Proving Temple's hypothesis for ¹Σg⁺, ³Σu⁺ and ¹Σu⁺ in N₂¹²⁺ at R = 0.15 bohr

Two electrons move in the continuum around fixed nuclei: N(1) and N(2) are a distance R apart, where R = 0.15. In atomic units Ĥ = h₁ + h₂ + 1/r₁₂, with h = −∇²/2 − 7/r_N(1) − 7/r_N(2). Energies omit the nuclear repulsion, 49/0.15 ≈ 326.667. The point group is D∞h, of whose rotations about the z axis only multiples of 45° are used to sort the states. In each of the sectors ¹Σg⁺ (totally symmetric), ³Σu⁺ (transforming like z) and ¹Σu⁺, the levels are E₀ ≤ E₁ ≤ …, with each multiplet counted once. How much repulsion must a bound on E₁ keep for Temple's inequality to bound E₀?

Bounds are rounded outwards (lower ones and ρ down, upper ones up). Gaps and widths come from the printed numbers, and the gaps are rounded up.

For a normalized ψ of K symmetrized correlated Gaussians, λ = ⟨Ĥ⟩ is an upper bound and r = (Ĥ − λ)ψ is the residual. If λ < ρ ≤ E₁, then (Ĥ − E₀)(Ĥ − ρ) ≥ 0, which gives Temple's E₀ ≥ λ − ‖r‖²/(ρ − λ). Even with half its kinetic energy, h is certified to stay above −107. So with T the electrons' kinetic energy and any s > 0, Ĥ + c ≥ (T + s)/2 for c = 214 + s/2. Dividing the product by Ĥ + c discounts the residual's short wavelengths, and gives the weighted bound E₀ ≥ λ − μ(ρ + c)/(ρ − λ) for a certified μ ≥ 2⟨r|(T + s)⁻¹|r⟩. Both norms are rounded up far enough to cover the rounding of λ.

The states of h below −5.1 are counted by the eigenvalues above 1 of its Birman–Schwinger kernel. Expanding that in 1300 Sturmians, with a bound on the rest, shows that eigenvalue number 31 is at most 0.902, so there are only 30: 6×σg + 4×σu + 4×πu + 2×πg + 2×δg + δu + φu. Gaussian orbitals |i⟩ approximate those, and 2×σu + 2×πu + δg + πg + 2×σg more, marked °, allow for correlation. Bounds on their residuals prove h ≥ Σ eᵢ|i⟩⟨i| − 5.1(1 − P), where P projects on all 42. These are the main ones used below, with their radius about the centre of charge and their e:

orbital | √⟨r²⟩ | e
1σg | 0.170 | −69.985
1σu | 0.342 | −27.964
1πu | 0.417 | −23.127
2σg | 0.550 | −20.539
2σu | 0.88 | −11.791
3σg | 0.79 | −11.050
4σg | 1.2 | −9.664
3σu | 1.7 | −6.489
4σu | 1.3 | −6.147
6σg | 2.0 | −5.597
5σu° | 0.98 | −1.966
7σg° | 0.55 | 2.370
8σg° | 0.66 | 3.534
6σu° | 0.25 | 44.305

Without repulsion a configuration has its bare energy, the sum of its e. A state with an electron outside P is only known to lie above −69.985 − 5.1 = −75.085, a ceiling on every bound from these orbitals. Bazley's projection restores part of the repulsion: by Cauchy–Schwarz, 1/r₁₂ is at least the operator that is (Q r₁₂ Q)⁻¹ on a set Q of configurations and 0 elsewhere, so that replacement lowers every level. A bound is set either by an eigenvalue of the matrix inside Q or by something left outside. Q starts from the lowest two configurations. Each later step adds the lowest one outside if that holds the bound down, and otherwise the one that gains most at that step. The first few give a certificate: with their bare energies D on a diagonal and a rounded matrix M ≥ Q r₁₂ Q, completing squares in D + M⁻¹ − x leaves as many negative ones as there are eigenvalues below x. That is done with the exact M⁻¹ and shown rounded, without terms under 0.0005, and rounding M and x can leave it a little below the table's row for the same configurations. The conclusions use each table's last row, and not these short certificates. Each table also shows how far below λ the two bounds on E₀ fall with that ρ, rounded up.

¹Σg⁺ has 8·9/2 (σg⊗σg) + 6·7/2 (σu⊗σu) + 6·7/2 (πu⊗πu) + 3·4/2 (πg⊗πg) + 3·4/2 (δg⊗δg) + 1·2/2 (δu⊗δu) + 1·2/2 (φu⊗φu) = 92 configurations. With K = 128 (7.8 s), λ = −133.9606217, ‖r‖² = 23.8, s = 50, c = 239 and μ = 6.14×10⁻⁶.

added to Q | its bare energy | ρ set by | ρ | ρ − λ | Temple gap | weighted gap
nothing |  | 1σg 2σg | −90.53 | 43.4306217 | 0.549 | 0.0000210
(1σg)² | −69.985 − 69.985 = −139.970 | 1σg 2σg | −90.53 | 43.4306217 | 0.549 | 0.0000210
1σg 2σg | −69.985 − 20.539 = −90.524 | Q's matrix | −88.58 | 45.3806217 | 0.525 | 0.0000204
1σg 4σg | −69.985 − 9.664 = −79.649 | Q's matrix | −88.50 | 45.4606217 | 0.524 | 0.0000204
1σg 8σg° | −69.985 + 3.534 = −66.451 | Q's matrix | −88.36 | 45.6006217 | 0.522 | 0.0000203
1σg 6σg | −69.985 − 5.597 = −75.582 | Q's matrix | −88.26 | 45.7006217 | 0.521 | 0.0000203
(1πu)² | −23.127 − 23.127 = −46.254 | Q's matrix | −88.22 | 45.7406217 | 0.521 | 0.0000203
all 92 |  | Q's matrix | −88.10 | 45.8606217 | 0.519 | 0.0000203

Dropping the repulsion already gives ρ > λ. For the first three, with x = −88.497:

rows of M | rows of M⁻¹, to four decimals | diagonal of D + M⁻¹ − x
0.218  −0.060  −0.025 | 4.7719  0.5921  0.1899 | −46.7011
−0.060  0.532  −0.151 | 0.5921  2.0294  0.2923 | 0.0024
−0.025  −0.151  1.099 | 0.1899  0.2923  0.9544 | 9.8024

The quadratic form is about −46.701(v₁ − 0.013v₂ − 0.004v₃)² + 9.803(v₃ + 0.030v₂)² + 0.0011v₂². Outside Q nothing is below 1σg 3σg at −81.035, so E₁ ≥ −88.497.

³Σu⁺ has 8·6 (σg⊗σu) + 6·3 (πu⊗πg) + 3·1 (δg⊗δu) = 69 configurations. With K = 128 (7.5 s), λ = −94.836043, ‖r‖² = 23.0, s = 50, c = 239 and μ = 4.09×10⁻⁵.

added to Q | its bare energy | ρ set by | ρ | ρ − λ | Temple gap | weighted gap
nothing |  | 1σg 2σu | −81.78 | 13.056043 | 1.77 | 0.000493
1σg 1σu | −69.985 − 27.964 = −97.949 | 1σg 2σu | −81.78 | 13.056043 | 1.77 | 0.000493
1σg 2σu | −69.985 − 11.791 = −81.776 | Q's matrix | −80.55 | 14.286043 | 1.61 | 0.000454
1σg 3σu | −69.985 − 6.489 = −76.474 | Q's matrix | −80.50 | 14.336043 | 1.61 | 0.000453
1σg 5σu° | −69.985 − 1.966 = −71.951 | Q's matrix | −80.40 | 14.436043 | 1.60 | 0.000450
1σg 6σu° | −69.985 + 44.305 = −25.680 | Q's matrix | −80.38 | 14.456043 | 1.60 | 0.000449
1σu 7σg° | −27.964 + 2.370 = −25.594 | Q's matrix | −80.37 | 14.466043 | 1.59 | 0.000449
all 69 |  | Q's matrix | −80.34 | 14.496043 | 1.59 | 0.000448

Dropping the repulsion already gives ρ > λ. For the first three, with x = −80.495:

rows of M | rows of M⁻¹, to four decimals | diagonal of D + M⁻¹ − x
0.378  −0.094  −0.037 | 2.7414  0.3394  0.1176 | −14.7126
−0.094  0.843  −0.242 | 0.3394  1.2835  0.2070 | 0.0025
−0.037  −0.242  1.561 | 0.1176  0.2070  0.6755 | 4.6965

The quadratic form is about −14.713(v₁ − 0.023v₂ − 0.008v₃)² + 4.697(v₃ + 0.045v₂)² + 0.0010v₂². Outside Q nothing is below 1σg 4σu at −76.132, so E₁ ≥ −80.495.

¹Σu⁺ has 8·6 (σg⊗σu) + 6·3 (πu⊗πg) + 3·1 (δg⊗δu) = 69 configurations. With K = 256 (28 s), λ = −93.724419, ‖r‖² = 16.2, s = 50, c = 239 and μ = 1.01×10⁻⁵.

added to Q | its bare energy | ρ set by | ρ | ρ − λ | Temple gap | weighted gap
nothing |  | 1σg 2σu | −81.78 | 11.944419 | 1.36 | 0.000133
1σg 1σu | −69.985 − 27.964 = −97.949 | 1σg 2σu | −81.78 | 11.944419 | 1.36 | 0.000133
1σg 2σu | −69.985 − 11.791 = −81.776 | Q's matrix | −80.51 | 13.214419 | 1.23 | 0.000122
1σg 3σu | −69.985 − 6.489 = −76.474 | Q's matrix | −80.44 | 13.284419 | 1.22 | 0.000121
1σg 5σu° | −69.985 − 1.966 = −71.951 | Q's matrix | −80.30 | 13.424419 | 1.21 | 0.000120
1σg 6σu° | −69.985 + 44.305 = −25.680 | Q's matrix | −80.24 | 13.484419 | 1.21 | 0.000119
1σu 2σg | −27.964 − 20.539 = −48.503 | Q's matrix | −80.23 | 13.494419 | 1.21 | 0.000119
all 69 |  | Q's matrix | −80.18 | 13.544419 | 1.20 | 0.000119

Dropping the repulsion already gives ρ > λ. For the first three, with x = −80.439:

rows of M | rows of M⁻¹, to four decimals | diagonal of D + M⁻¹ − x
0.316  −0.113  −0.048 | 3.3752  0.5105  0.1846 | −14.1348
−0.113  0.836  −0.246 | 0.5105  1.3317  0.2260 | −0.0053
−0.048  −0.246  1.558 | 0.1846  0.2260  0.6832 | 4.6482

The quadratic form is about −14.135(v₁ − 0.036v₂ − 0.013v₃)² + 4.651(v₃ + 0.050v₂)² + 0.0015v₂². Outside Q nothing is below 1σg 4σu at −76.132, so E₁ ≥ −80.439.

Below, E₀ is enclosed by λ and the smallest gap. Separate Ritz calculations bound E₁ from above. The width of E₀'s enclosure is given relative to the ionization energy (the ion's ground energy, from a separate trial function, less this level's upper bound: −69.984 + 133.960 = 63.976 for ¹Σg⁺, −69.984 + 94.836 = 24.852 for ³Σu⁺, −69.984 + 93.724 = 23.740 for ¹Σu⁺).

sector | leading configurations of E₀ → E₁ (uncertified) | E₀ | width | E₁ | E₁ − E₀
¹Σg⁺ | (1σg)² (over 99%) → 1σg 2σg (99%) | [−133.9606420, −133.9606217] | 0.000032% | [−88.1, −87.981] | [45.860, 45.980]
³Σu⁺ | 1σg 1σu (over 99%) → 1σg 2σu (99%) | [−94.836491, −94.836043] | 0.0018% | [−80.34, −80.305] | [14.496, 14.532]
¹Σu⁺ | 1σg 1σu (99%) → 1σg 2σu (97%) | [−93.724538, −93.724419] | 0.00050% | [−80.18, −80.085] | [13.544, 13.640]

The second Ritz value of ψ's Gaussians, −87.584 in ¹Σg⁺, −80.064 in ³Σu⁺ and −80.001 in ¹Σu⁺, is above E₁ and would be a false ρ. The lowest triplet is ³Σu⁺, as the same methods give ³Πu ≥ −90.424, ³Σg⁺ ≥ −88.421, ³Πg ≥ −79.481 and at least −79.303 in every other sector.